The one-dimensional soft-Coulomb model of [Li–H–H–H]³⁺

Three electrons on a continuous line repel by w(r) = 1/√(r² + 0.5625), in atomic units. Fixed nuclei of charges 3, 1, 1 and 1 at x = −4.5, −2, 0.5 and 4.5 attract each with v(x) = −3/√((x + 4.5)² + 0.5625) − 1/√((x + 2)² + 0.5625) − 1/√((x − 0.5)² + 0.5625) − 1/√((x − 4.5)² + 0.5625). E is the lowest doublet, and E′ the lowest quartet. Nuclear repulsion is not included.

Bounds, including those on v and orbital energies, are rounded outwards (lower ones down, upper ones up). Gaps come from the printed numbers.

Cutting the line at ±12 with Neumann conditions can only lower E, and v ≥ −0.639 outside. With one, two or three electrons out there, their repulsion dropped and the rest bounded as below, the energy is at least −6.511 − 0.639 = −7.150, −3.741 − 2 × 0.639 = −5.019 or −3 × 0.639 = −1.917. So a lower bound for |x| < 12 holds on the whole line, up to −7.150.

At the nuclei, v(−4.5) = −4 − 1/√6.8125 − 1/√25.5625 − 1/√81.5625 = −4.692, v(−2) = −3/√6.8125 − 4/3 − 1/√6.8125 − 1/√42.8125 = −3.019, v(0.5) = −3/√25.5625 − 1/√6.8125 − 4/3 − 1/√16.5625 = −2.556 and v(4.5) = −3/√81.5625 − 1/√42.8125 − 1/√16.5625 − 4/3 = −2.064. Inside the cuts, orbitals 1 to 4 have energies of at least −3.741, −2.678, −2.231, −1.933. Dropping w gives E ≥ −2 × 3.741 − 2.678 = −10.160.

A preliminary trial state gives E ≤ −8.32. Bazley's inequality w ≥ P[P(w + c)⁻¹P]⁻¹P − c holds for any projection P and shift c > 0. If P keeps the orbital products with energy under the cutoff −8.32 + 3c, all others stay at or above −8.32, and a finite matrix gives the bound. Projected singly, the pairs in the orbitals (1,1,2), even or odd under exchange, would trade means for harmonic means:
pair | number | ⟨w⟩ | 1/⟨1/(w + 0.2)⟩ − 0.2
(1,1) even | 1 | 1.008 | 0.935
(1,2) odd | 1.5 | 0.593 − 0.077 ≈ 0.516 | 0.462
(1,2) even | 0.5 | 0.593 + 0.077 ≈ 0.670 | 0.550
First order is about −10.160 + 1.008 + 1.5 × 0.516 + 0.5 × 0.670 ≈ −8.043. The cutoff −7.72 keeps 24 doublets and gives −8.360. The best trial state's main configurations in the first eight orbitals have these uncertified weights.
orbitals | energy | in that matrix's lowest state | in the best trial state
(1,1,2) | −2 × 3.741 − 2.678 = −10.160 | 0.5309 | 0.5229
(1,1,3) | −2 × 3.741 − 2.231 = −9.713 | 0.4072 | 0.4078
(1,1,4) | −2 × 3.741 − 1.933 = −9.415 | 0.0536 | 0.0537
(1,2,4) | −3.741 − 2.678 − 1.933 = −8.352 | 0.0040 | 0.0050
(2,2,3) | −2 × 2.678 − 2.231 = −7.587 | left out | 0.0017
(1,2,3) | −3.741 − 2.678 − 2.231 = −8.650 | 0.0017 | 0.0016
(1,3,4) | −3.741 − 2.231 − 1.933 = −7.905 | 0.0008 | 0.0014
all others | – | 0.0018 | 0.0059

Rayleigh–Ritz with walls at ±12 gives upper bounds, and gaps are relative to w's effect, 1.83.
c | cutoff | Neumann states | lower | upper | gap | time
0.2 | −7.72 | 24 | −8.360 | −8.310 | 2.7% | 50 ms
0.5 | −6.82 | 64 | −8.340 | −8.320 | 1.1% | 60 ms
1 | −5.32 | 220 | −8.3302 | −8.3239 | 0.34% | 0.11 s
2 | −2.32 | 1275 | −8.3267 | −8.3253 | 0.077% | 1.0 s
So −8.3267 ≤ E ≤ −8.3253. Removing electrons in turn (the least spin is lowest, by Lieb–Mattis) leaves [Li–H–H–H]⁴⁺ in [−6.51047, −6.51044], costing 1.81483 to 1.81626, then [Li–H–H–H]⁵⁺ in [−3.74098, −3.74097], costing 2.76946 to 2.76950.

The same method encloses the other state.
state | bound without w (inside the cuts) | main orbitals and weight | lower | upper | minus E
lowest quartet | −8.650 | (1,2,3), 72% | −7.47135 | −7.47085 | [0.85395, 0.85585]

Moving the four nuclei gives:
spacings | nuclear repulsion | that plus E | E′ − E
1.5, 1.5, 3 | 4w(1.5) + 4w(3) + w(4.5) + 3w(6) = 4.3940 | [−5.2164, −5.2136] | [1.05367, 1.05732]
2, 2, 3.5 | 3.4674 | [−5.3981, −5.3954] | [0.91432, 0.91770]
2.5, 2.5, 4 | 2.85662 | [−5.4701, −5.4686] | [0.85395, 0.85585]
3, 3, 4.5 | 2.4265 | [−5.5102, −5.5036] | [0.84335, 0.85076]
4, 4, 5.5 | 1.8632 | [−5.5528, −5.5459] | [0.8852, 0.8935]
The total falls at each step outwards.